Ground-state bootstrap of an anharmonic well in a magnetic field

A spinless particle of unit mass and charge moves in ℝ², with ħ = 1, in a uniform field B = 0.5 across the plane. H = ½(p − A)² + V, with A = ½B(−y, x) and
  V = (x² + y²) + 0.1(x² + y²)² + 0.5x²y² + 0.5(x² + y²)³ − 3(x³ − 3xy²).
Bound the ground energy E₀ on both sides.

Bounds, including those on V and trial energies, are rounded outwards (lower ones down, upper ones up). Widths, growth factors and percentages come from the printed numbers, and keep two significant digits.

Expanded,
  H = 0.5p_x² + 0.5p_y² − 0.25xp_y + 0.25yp_x + 0.5x⁶ + 1.5x⁴y² + 1.5x²y⁴ + 0.5y⁶ + 0.1x⁴ + 0.7x²y² + 0.1y⁴ − 3x³ + 9xy² + 1.03125x² + 1.03125y².
Means are averaged over the symmetry y → −y with complex conjugation. The equations of motion are
  i[H, x] = p_x + 0.25y
  i[H, y] = p_y − 0.25x
  i[H, p_x] = 0.25p_y − 3x⁵ − 6x³y² − 3xy⁴ − 0.4x³ − 1.4xy² + 9x² − 9y² − 2.0625x
  i[H, p_y] = −0.25p_x − 3x⁴y − 6x²y³ − 3y⁵ − 1.4x²y − 0.4y³ − 18xy − 2.0625y
and stationarity gives
  O = y: ⟨p_y⟩ − 0.25⟨x⟩ = 0
  O = p_x: (20⟨p_y⟩ − 240⟨x⁵⟩ − 480⟨x³y²⟩ − 240⟨xy⁴⟩ − 32⟨x³⟩ − 112⟨xy²⟩ + 720⟨x²⟩ − 720⟨y²⟩ − 165⟨x⟩)/80 = 0
  O = xy: ⟨xp_y⟩ + ⟨yp_x⟩ − 0.25⟨x²⟩ + 0.25⟨y²⟩ = 0
  O = xp_x: (80⟨p_x²⟩ + 20⟨xp_y⟩ + 20⟨yp_x⟩ − 240⟨x⁶⟩ − 480⟨x⁴y²⟩ − 240⟨x²y⁴⟩ − 32⟨x⁴⟩ − 112⟨x²y²⟩ + 720⟨x³⟩ − 720⟨xy²⟩ − 165⟨x²⟩)/80 = 0
  O = yp_y: (80⟨p_y²⟩ − 20⟨xp_y⟩ − 20⟨yp_x⟩ − 240⟨x⁴y²⟩ − 480⟨x²y⁴⟩ − 240⟨y⁶⟩ − 112⟨x²y²⟩ − 32⟨y⁴⟩ − 1440⟨xy²⟩ − 165⟨y²⟩)/80 = 0
No operator lowers the ground energy, so ⟨O†[H, O]⟩ ≥ 0:
  O = x − iy: −⟨xp_y⟩ + ⟨yp_x⟩ + 0.25⟨x²⟩ + 0.25⟨y²⟩ + 1 ≥ 0
  O = p_x + ip_y: (−20⟨p_x²⟩ − 20⟨p_y²⟩ + 240⟨x⁵p_y⟩ − 240⟨x⁴yp_x⟩ + 480⟨x³y²p_y⟩ − 480⟨x²y³p_x⟩ + 240⟨xy⁴p_y⟩ − 240⟨y⁵p_x⟩ + 32⟨x³p_y⟩ − 112⟨x²yp_x⟩ + 112⟨xy²p_y⟩ − 32⟨y³p_x⟩ − 720⟨x²p_y⟩ − 1440⟨xyp_x⟩ + 720⟨y²p_y⟩ + 165⟨xp_y⟩ − 165⟨yp_x⟩ + 720⟨x⁴⟩ + 1440⟨x²y²⟩ + 720⟨y⁴⟩ + 104⟨x²⟩ + 104⟨y²⟩ + 165)/80 ≥ 0
  O = p_x − ip_y: (20⟨p_x²⟩ + 20⟨p_y²⟩ − 240⟨x⁵p_y⟩ + 240⟨x⁴yp_x⟩ − 480⟨x³y²p_y⟩ + 480⟨x²y³p_x⟩ − 240⟨xy⁴p_y⟩ + 240⟨y⁵p_x⟩ − 32⟨x³p_y⟩ + 112⟨x²yp_x⟩ − 112⟨xy²p_y⟩ + 32⟨y³p_x⟩ + 720⟨x²p_y⟩ + 1440⟨xyp_x⟩ − 720⟨y²p_y⟩ − 165⟨xp_y⟩ + 165⟨yp_x⟩ + 720⟨x⁴⟩ + 1440⟨x²y²⟩ + 720⟨y⁴⟩ + 104⟨x²⟩ + 104⟨y²⟩ + 165)/80 ≥ 0
  O = p_x − ix: (−160⟨p_x²⟩ + 40⟨xp_y⟩ − 40⟨yp_x⟩ − 480⟨x⁶⟩ − 960⟨x⁴y²⟩ − 480⟨x²y⁴⟩ + 1136⟨x⁴⟩ + 1216⟨x²y²⟩ + 240⟨y⁴⟩ + 1440⟨x³⟩ − 1440⟨xy²⟩ − 234⟨x²⟩ + 112⟨y²⟩ − 1440⟨x⟩ + 245)/160 ≥ 0
  O = p_y − iy: (−160⟨p_y²⟩ + 40⟨xp_y⟩ − 40⟨yp_x⟩ − 480⟨x⁴y²⟩ − 960⟨x²y⁴⟩ − 480⟨y⁶⟩ + 240⟨x⁴⟩ + 1216⟨x²y²⟩ + 1136⟨y⁴⟩ − 2880⟨xy²⟩ + 112⟨x²⟩ − 234⟨y²⟩ + 1440⟨x⟩ + 245)/160 ≥ 0
Products of x and p are Weyl-ordered.

The lowest Landau level and V ≥ −2.21, which a sum of squares proves, give E₀ ≥ −1.96.

By themselves, squares O†O with O above weight 3 add nothing, since their leading terms can't cancel. They count in the rows that impose both ⟨O†O⟩ ≥ 0 and ⟨O†[H, O]⟩ ≥ 0. The weights are 1 for x and y and 3 for each momentum. The table has the least and greatest ⟨H⟩ that the constraints allow, for all O up to a weight, from exactly checked semidefinite duals. The width between them is relative to E₀ − min V ≈ 3.75.

constraints | free moments | lower | upper | width | seconds
squares only | 27 | 0.68 | none | — | 0.02
both, weight 3 | 27 | 0.68 | 2.64 | 0.52 | 0.08
both, weight 4 | 48 | 1.482 | 1.96 | 0.13 | 0.3
both, weight 5 | 76 | 1.521 | 1.85 | 0.088 | 1
both, weight 6 | 106 | 1.53874 | 1.566 | 0.0073 | 4
both, weight 7 | 148 | 1.5389122 | 1.538927 | 3.9×10⁻⁶ | 15
both, weight 8 | 202 | 1.53891354 | 1.53891385 | 8.3×10⁻⁸ | 65

A trial state with 46 oscillator states a mode gives E₀ ≤ 1.53891363. With constraints left out at weight 6, each bound's distance from the opposite end of the best interval, [1.53891354, 1.53891363], grows by the factor in brackets:

restriction | lower | upper
momenta appear in no product | 1.487 (×300) | 2.31 (×28)
no product of two momenta | 1.53814 (×4.5) | 1.67 (×4.8)
no O above weight 3 mixes variables | 1.510 (×170) | 2.09 (×20)
⟨O†[H, O]⟩ ≥ 0 only to weight 5, stationarity kept | 1.53853 (×2.2) | 1.592 (×2.0)
⟨O†O⟩ only to weight 5 | 1.5335 (×31) | 1.75 (×7.8)

With ⟨H⟩ at most the trial state's energy, the constraints bound other means, beside uncertified values.

mean of | certified at weight 6 | an optimum with squares only
L = xp_y − yp_x | [0.03995, 0.04061] | 0.25
x² + y² | [0.6300, 0.6328] | 1.38
x | [0.0229, 0.0260] | 0.020
x² − y² | [0.0177, 0.0205] | 0.016
(x² + y²)² | [0.7367, 0.7412] | 2.06

The trial states (x + iy)ᵐ exp(−(x² + y²)/4v) have energies
  m = 0: 0.25/v + 2.0625v + 1.3v² + 24v³ ≤ 1.904 at v = 0.21
  m = 1: 0.5/v − 0.25 + 4.125v + 3.9v² + 96v³ ≤ 3.957 at v = 0.18
At B = 0, weight 6 and a trial state put the ground energy in [1.52400, 1.52419], so the diamagnetic shift is in [0.014723, 0.014914]. Keeping the zero-field state adds B²⟨x² + y²⟩/8 ≈ 0.01978, which is 33% above the shift's upper bound. In other fields, at weight 6:

B | E₀ | ⟨xp_y − yp_x⟩
0.25 | [1.527, 1.555] | [0.0183, 0.0236]
0.75 | [1.557, 1.584] | [0.057, 0.070]
1 | [1.582, 1.610] | [0.077, 0.093]